Testing a trial state with one node for a Hulthén potential with exponential terms

(a) A particle in three dimensions has H = −∇² + V with V = −6/(e^r − 1) − e^(−r) (ħ²/2m = 1). E₀ < E₁ < … are its levels among s states. On u = rψ, with u(0) = 0, H acts as −u″ + Vu. Put z = 1 − e^(−r) ∈ (0, 1), so that z′ = 1 − z and V = −6/z + 5 + z. The state u = (z − 7/16)φ with φ = z e^(−3r) has as many nodes as the eigenfunction of E₁, and mean energy C. Prove or refute the claim E₁ ≤ C.
(b) As in (a), with V = −6/(e^r − 1) − 6e^(−r) (which becomes 6z − 6/z) and u = (z − 5/12)φ in place of (z − 7/16)φ.

Bounds are rounded outwards (lower ones down, upper ones up), and C is rounded towards E₁. Gaps and percentages come from the rounded numbers as printed.

(a) The variational principle covers the trial state only if it is orthogonal to the exact lowest state. Here u′/φ = −7/(16z) + 15/4 − 5z. Averaging over the normalized φ², ⟨zⁿ⁺¹⟩/⟨zⁿ⟩ = (n + 3)/(n + 9), so ⟨1/z²⟩ = 28, ⟨1/z⟩ = 4, ⟨z⟩ = 1/3, ⟨z²⟩ = 2/15 and ⟨z³⟩ = 2/33. Then
  norm = ⟨49/256 − 7z/8 + z²⟩ = 49/256 − 7/24 + 2/15 = 127/3840
  kinetic = ⟨49/(256z²) − 105/(32z) + 295/16 − 75z/2 + 25z²⟩ = 343/64 − 105/8 + 295/16 − 25/2 + 10/3 = 289/192
  potential = ⟨−147/(128z) + 1589/256 − 2607z/256 + 33z²/8 + z³⟩ = −147/32 + 1589/256 − 869/256 + 11/20 + 2/33 = −6181/5280
so C = (289/192 − 6181/5280)/(127/3840) = 14132/1397 > 10.1159.

Let ξ = P exp(−∫W dr) have one node. States that vanish at ξ's node form a subspace of codimension one, on which Barta's argument works on each side, so E₁ ≥ inf U with U = Hξ/ξ = V + W′ − W² + (2WP′ − P″)/P. W is chosen to cancel the pole, and primes mean d/dr. Take P = z − 23/50 and W = 83/50 − 621/(625z). Then
  2WP′ − P″ = −1242/(625z) + 3942/625 − 108z/25 = (108/(25z) − 108/25)(z − 23/50)
  V + W′ − W² = 2484/(390625z²) − 57732/(15625z) + 5611/2500 + z
  U = 2484/(390625z²) + 9768/(15625z) − 5189/2500 + z
  z²(U + 97/200) = 2484/390625 + 9768z/15625 − 7953z²/5000 + z³ = (z − 4/5)²(47/5000 + z) + 134/390625 + 3z/15625 ≥ 0
so E₁ ≥ −97/200 = −0.485.

A second Ritz value is always an upper bound. Take φ = z e^(−3r/5) and the orthogonal χ = (z − 5/7)φ. Matrix elements are taken as (g, Hh) = ∫(g′h′ + Vgh). Averaging over the normalized φ², ⟨zⁿ⁺¹⟩/⟨zⁿ⟩ = 5(n + 3)/(5n + 21), so ⟨1/z²⟩ = 88/25, ⟨1/z⟩ = 8/5, ⟨z⟩ = 5/7, ⟨z²⟩ = 50/91 and ⟨z³⟩ = 1250/2821. Then
  (φ, Hφ) = ⟨1/z² − 46/(5z) + 189/25 + z⟩ = 88/25 − 368/25 + 189/25 + 5/7 = −512/175
  (φ, Hχ) = ⟨−5/(7z²) + 60/(7z) − 86/5 + 1478z/175 + z²⟩ = −88/35 + 96/7 − 86/5 + 1478/245 + 50/91 = 1854/3185
  (χ, Hχ) = ⟨25/(49z²) − 370/(49z) + 173/7 − 7099z/245 + 1808z²/175 + z³⟩ = 88/49 − 592/49 + 173/7 − 7099/343 + 3616/637 + 1250/2821 = −20528/138229
  ‖χ‖² = ⟨25/49 − 10z/7 + z²⟩ = 25/49 − 50/49 + 50/91 = 25/637
The Ritz values solve (E + 512/175)(E + 20528/5425) = 3437316/398125, so E₀ ≤ −104/31 − √((2328/5425)² + 3437316/398125) < −6.3243 and E₁ ≤ −104/31 + √((2328/5425)² + 3437316/398125) < −0.3853. That is less than C, so the claim is true here.

So −0.4850 ≤ E₁ ≤ −0.3853, a gap of 1.5% of the spacing E₁ − E₀ (6.49). Numerically (uncertified) E₁ ≈ −0.38669. On the same scale the lower bound misses it by 1.5%, and the upper by 0.021%.

(b) Here u′/φ = −5/(12z) + 11/3 − 5z. Averaging over the normalized φ², ⟨zⁿ⁺¹⟩/⟨zⁿ⟩ = (n + 3)/(n + 9), so ⟨1/z²⟩ = 28, ⟨1/z⟩ = 4, ⟨z⟩ = 1/3, ⟨z²⟩ = 2/15 and ⟨z³⟩ = 2/33. Then
  norm = ⟨25/144 − 5z/6 + z²⟩ = 25/144 − 5/18 + 2/15 = 7/240
  kinetic = ⟨25/(144z²) − 55/(18z) + 317/18 − 110z/3 + 25z²⟩ = 175/36 − 110/9 + 317/18 − 110/9 + 10/3 = 49/36
  potential = ⟨−25/(24z) + 5 − 119z/24 − 5z² + 6z³⟩ = −25/6 + 5 − 119/72 − 2/3 + 4/11 = −889/792
so C = (49/36 − 889/792)/(7/240) = 90/11 > 8.18.

The Hulthén potential V₀ = −9/z has levels eₙ = −(9 + (n + 1)²)²/(2n + 2)² while (n + 1)² < 9, and a continuum from −9. Since
  z(V − V₀ − 212/25) = 3 − 212z/25 + 6z² = 6(z − 53/75)² + 7/1875 ≥ 0
min–max gives E₁ ≥ −169/16 + 212/25 = −833/400.

Take φ = z e^(−r) and the orthogonal χ = (z − 3/5)φ. Averaging over the normalized φ², ⟨zⁿ⁺¹⟩/⟨zⁿ⟩ = (n + 3)/(n + 5), so ⟨1/z²⟩ = 6, ⟨1/z⟩ = 2, ⟨z⟩ = 3/5, ⟨z²⟩ = 2/5 and ⟨z³⟩ = 2/7. Then
  (φ, Hφ) = ⟨1/z² − 10/z + 4 + 6z⟩ = 6 − 20 + 4 + 18/5 = −32/5
  (φ, Hχ) = ⟨−3/(5z²) + 8/z − 77/5 + 12z/5 + 6z²⟩ = −18/5 + 16 − 77/5 + 36/25 + 12/5 = 21/25
  (χ, Hχ) = ⟨9/(25z²) − 6/z + 526/25 − 576z/25 + 9z²/5 + 6z³⟩ = 54/25 − 12 + 526/25 − 1728/125 + 18/25 + 12/7 = −166/875
  ‖χ‖² = ⟨9/25 − 6z/5 + z²⟩ = 9/25 − 18/25 + 2/5 = 1/25
The Ritz values solve (E + 32/5)(E + 166/35) = 441/25, so E₀ ≤ −39/7 − √((29/35)² + 441/25) = −39/7 − √898/7 < −9.85 and E₁ ≤ −39/7 + √((29/35)² + 441/25) = √898/7 − 39/7 < −1.29. That is less than C, so the claim is true here.

So −2.09 ≤ E₁ ≤ −1.29, a gap of 9.2% of the spacing E₁ − E₀ (8.73). Numerically (uncertified) E₁ ≈ −1.347. On the same scale the lower bound misses it by 8.5%, and the upper by 0.65%.